Band minimum with Rashba spin–orbit coupling, in a rectangular lattice with plane group p2mm

A spin-½ particle in the infinite plane has H = p² + 0.3 p₁σy − 0.3 p₂σx + V, where p₁ and p₂ are the components of −i∇ along ∇x and across it (on the side of ∇y), and

V = 0.5 C₁ + 0.8 C₂
C₁ = cos x
C₂ = cos x cos y

The coordinates are the phases bᵢ·r of the cell's reciprocal basis, so ∇² = ∂x² + 1.5∂y², with energies in units of ħ²b₁²/2m. Reciprocal vectors G = (h, j) have integer entries, and |G|² = h² + 1.5j². Bound its least energy E₁ over all Bloch vectors.

Bounds are rounded outwards (lower ones down, upper ones up), and squared distances are rounded up. Percentages come from the printed numbers.

Term by term, V ≥ v = −(0.5×1 + 0.8×1) = −1.3. First bound E₀, the least energy of p² + V, whose eigenfunction is positive and so fully symmetric.

function | t = p² | mean square
f₁ = 1 | 0 | 1
f₂ = cos x | 1 | 1/2
f₃ = cos y | 1.5 | 1/2
f₄ = cos x cos y | 2.5 | 1/4
f₅ = cos 2x | 4 | 1/2
f₆ = cos 2x cos y | 5.5 | 1/4

C₁f₁ = f₂
C₂f₁ = f₄
Vf₁ = 0.5 f₂ + 0.8 f₄
C₁f₂ = (1/2) f₁ + (1/2) f₅
C₂f₂ = (1/2) f₃ + (1/2) f₆
Vf₂ = 0.25 f₁ + 0.4 f₃ + 0.25 f₅ + 0.4 f₆

Orthogonal to f₁ and f₂, p² + V ≥ t + v ≥ 1.5 − 1.3 = 0.2. So E = −0.255 is a lower bound if the Schur complement of p² + V − E on f₁ and f₂ is nonnegative. Each other function lowers that by at most the product of its couplings over t + v − E, which leaves [[a, b], [b, c]], with
a = 0.255 − 0.16/1.455 ≥ 0.145
c = 0.6275 − 0.08/0.455 − 0.03125/2.955 − 0.04/4.455 ≥ 0.4321
b = 0.25
As a > 0 and ac ≥ b², E₀ ≥ −0.255. From above, f₁ + u f₂ has energy (0.5 u + 0.5 u²)/(1 + 0.5 u²), and u = −0.45 gives E₀ ≤ −0.112. More functions give −0.19203 ≤ E₀ ≤ −0.19202.

Without V the least energy is min [p² − 0.3 |p|] = −0.0225, so E₁ ≥ −1.3225. Multiplying the minimizing spinor plane wave by that eigenfunction gives E₁ ≤ E₀ − 0.0225 ≤ −0.2145. Completing squares, H = (p₁ + 0.15σy)² + (p₂ − 0.15σx)² − 0.045 + V. A gauge field, even a matrix one, can't bring the kinetic energy below that of the spinor's modulus, so this diamagnetic inequality gives E₁ ≥ E₀ − 0.045 ≥ −0.2371. Or give a share s of p² to the spin terms and the rest to V, and add the two parts' least energies. These rows include the best of s = 0.1, 0.2, …, 0.9:

s | spin part ≥ | lattice part ≥ | E₁ ≥
0.1 | −0.2250 | −0.2134 | −0.4384
0.3 | −0.0750 | −0.2727 | −0.3477
0.5 | −0.0450 | −0.3687 | −0.4137

V's symmetries, with the spin turned to match, and time reversal leave 1/4 of the zone, a quadrilateral with corners Γ = (0, 0), X = (1/2, 0), Y = (0, 1/2) and S = (1/2, 1/2). Keep 82 spinor waves, and use H ≥ p² − 0.3 |p| − 1.3 on the rest, with |p| ≥ |G| − max |k|, in a Schur complement at energy 0.7, to get a lower matrix. Cut the domain into cells, and let μ be the lower matrix's least eigenvalue at k, which is at most the lowest band there. For any point c, μ − |k − c|² is concave in k, so its least value at the corners bounds the whole cell. With rounded entries, eight triangles give E₁ ≥ −0.2299:

corners | μ there | c | squared distance to c | least difference
Γ, (0, 1/4), (1/8, 1/8) | −0.2051, −0.2025, −0.2212 | (0.04, 0.12) | 0.0232, 0.0270, 0.0073 | −0.2295
Γ, (1/4, 0), (1/8, 1/8) | −0.2051, −0.2119, −0.2212 | (0.14, 0.05) | 0.0234, 0.0159, 0.0087 | −0.2299
(0, 1/4), Y, (1/4, 1/4) | −0.2025, −0.0582, −0.1832 | (0.09, 0.25) | 0.0081, 0.1019, 0.0256 | −0.2106
(1/8, 1/8), (0, 1/4), (1/4, 1/4) | −0.2212, −0.2025, −0.1832 | (0.09, 0.16) | 0.0031, 0.0203, 0.0378 | −0.2243
(1/8, 1/8), (1/4, 0), (1/4, 1/4) | −0.2212, −0.2119, −0.1832 | (0.19, 0.09) | 0.0061, 0.0158, 0.0420 | −0.2277
(1/4, 0), X, (1/4, 1/4) | −0.2119, −0.1635, −0.1832 | (0.28, 0.09) | 0.0131, 0.0606, 0.0393 | −0.2250
(1/4, 1/4), Y, S | −0.1832, −0.0582, −0.0207 | (0.22, 0.28) | 0.0023, 0.1210, 0.1510 | −0.1855
(1/4, 1/4), X, S | −0.1832, −0.1635, −0.0207 | (0.38, 0.15) | 0.0319, 0.0482, 0.1982 | −0.2189

Ritz's value at about (0, 0.121), found by the bisection below, gives E₁ ≤ −0.223889. The slack is the distance to the best upper bound, as a share of E₀ − E₁ ≈ 0.0319. Now bisect the worst cell repeatedly, each half keeping its parent's bound if that is better. Here the corner values and distances aren't rounded.

method | E₁ ≥ | slack | time
diamagnetic | −0.2371 | 41% | –
sharing, s = 0.3 | −0.3477 | 388% | –
two triangles | −0.2845 | 190% | 14 ms
eight triangles | −0.2288 | 15% | 78 ms
30 triangles | −0.22409 | 0.63% | 0.3 s
120 triangles | −0.223891 | 0.0063% | 1.2 s

So −0.223891 ≤ E₁ ≤ −0.223889. At Γ the band is at least −0.2051, so the minimum isn't there. The spin terms gain between 1.41 and 1.42 times what they do without V. At other couplings:

spin–orbit terms times | E₀ − E₁ | without V | a near-best k
0.5 | [0.0079, 0.0080] | 0.0056 | (0, 0.06)
1 | [0.0318, 0.0319] | 0.0225 | (0, 0.12)
1.5 | [0.0712, 0.0713] | 0.0506 | (0, 0.18)